A two-dimensional donor with Rashba and Dresselhaus couplings, in an in-plane Zeeman field

In effective atomic units, H = ½p² + 0.75σ_xp_y − 1.25σ_yp_x − 0.25σ_x − 1/r, with Pauli matrices σ. The Rashba and Dresselhaus constants are 1 and −0.25, with x along [110]. Enclose E, the second level with even parity under x → −x combined with σ_x, in the 2D continuum.

Bounds, including intermediate ones, are rounded outwards (lower ones down, upper ones up). Gaps and percentages come from the printed numbers.

Without the attraction, H₀ has the lowest band ½p² − √((0.75p_y − 0.25)² + (1.25p_x)²). At its minimum the spin makes an angle with the field whose cosine is 0.25, and the energy is E₀ = −1.25²/2 − 0.25²/2 = −0.8125. Below, a label (m, spin) stands for its normalized projection on the mirror sector, so that m = 0 with ↑ has the spinor (|↑⟩ + |↓⟩)/√2.

Giving 0.17p² to the attraction puts its second level in this sector, n = 3/2, at −(2/9)/0.34. Then the band of H₀ − 0.17p² starts at −1.25²/1.32 − 0.66·0.25²/2 ≥ −1.2044. Together, E ≥ −1.8580.

To prove E ≥ ε, show that H − ε has at most one negative eigenvalue. For a share t of the kinetic energy, write H − ε = [t(p² + λ²)/2 − 1/r] + W. The bracket is diagonal in the Sturmians, which are Coulomb functions with the common exponent λ and ⟨1/r⟩ = 1. Its entries are tλn − 1, with n = radial nodes + |m| + ½, so only the first few are negative. If W ≥ 0, then W ≥ WP(PWP)⁻¹PW for any projector P (Aronszajn), and with P on a few Sturmians that leaves a finite matrix.

Now P takes all Sturmians with n ≤ N. The upper bound is Rayleigh–Ritz's in the same shells, with its own λ, and both are checked in interval arithmetic.
N | functions | λ | t | lower | upper | gap/binding | seconds, given λ
3/2 | 4 | 1.7 | 0.3 | −1.58 | −0.47 | 2.8 | 0.009
5/2 | 9 | 1.7 | 0.22 | −1.37 | −1.08 | 0.74 | 0.009
9/2 | 25 | 1.5 | 0.2 | −1.230 | −1.189 | 0.10 | 0.01
13/2 | 49 | 1.5 | 0.19 | −1.2090 | −1.2040 | 0.013 | 0.01
19/2 | 100 | 1.5 | 0.19 | −1.206384 | −1.206245 | 3.5e-4 | 0.02
27/2 | 196 | 1.5 | 0.19 | −1.20632138 | −1.20632034 | 2.6e-6 | 0.04
39/2 | 400 | 1.5 | 0.19 | −1.20632092010 | −1.20632091951 | 1.5e-9 | 0.2
The binding energy obeys 0.39382091951 ≤ E₀ − E ≤ 0.39382092010, and relative gaps use its lower end. The earlier lower bound falls short of the best upper one by 165% (shared kinetic energy).

Keeping only the lowest angular momenta, at N = 19/2 and the same λ, with t searched afresh:
max abs(m) | its weight in ψ at N = 39/2 (uncertified) | lower | upper
0 | 0.0424 | −1.95 | −0.47
1 | 0.4366 | −1.56 | −1.00
2 | 0.3732 | −1.33 | −1.131
3 | 0.0788 | −1.261 | −1.168
4 | 0.0547 | −1.221 | −1.1979

The best Ritz function's moments (uncertified) are ⟨1/r⟩ ≈ 0.712, ⟨r⟩ ≈ 1.82, ⟨σ_xp_y⟩ ≈ −0.431, ⟨σ_yp_x⟩ ≈ 0.967 and ⟨σ_x⟩ ≈ 0.338.

Other levels, bounded the same way:
sector | level | lower | upper | level − E ≥ | ≤
odd mirror parity | 1 | −2.80605 | −2.80593 | −1.59973 | −1.59960
even mirror parity | 1 | −3.13887 | −3.13880 | −1.93255 | −1.93247

Varying the Zeeman field:
Zeeman field | E₀ | binding at least | at most
0 | −0.78125 | 0.37420 | 0.37421
0.125 | −0.7890625 | 0.38323 | 0.38324
0.25 | −0.8125 | 0.39382 | 0.39383
0.5 | −0.90625 | 0.41423 | 0.41424
1 | −41/32 | 0.39684 | 0.39686
So the binding energy isn't monotonic in it.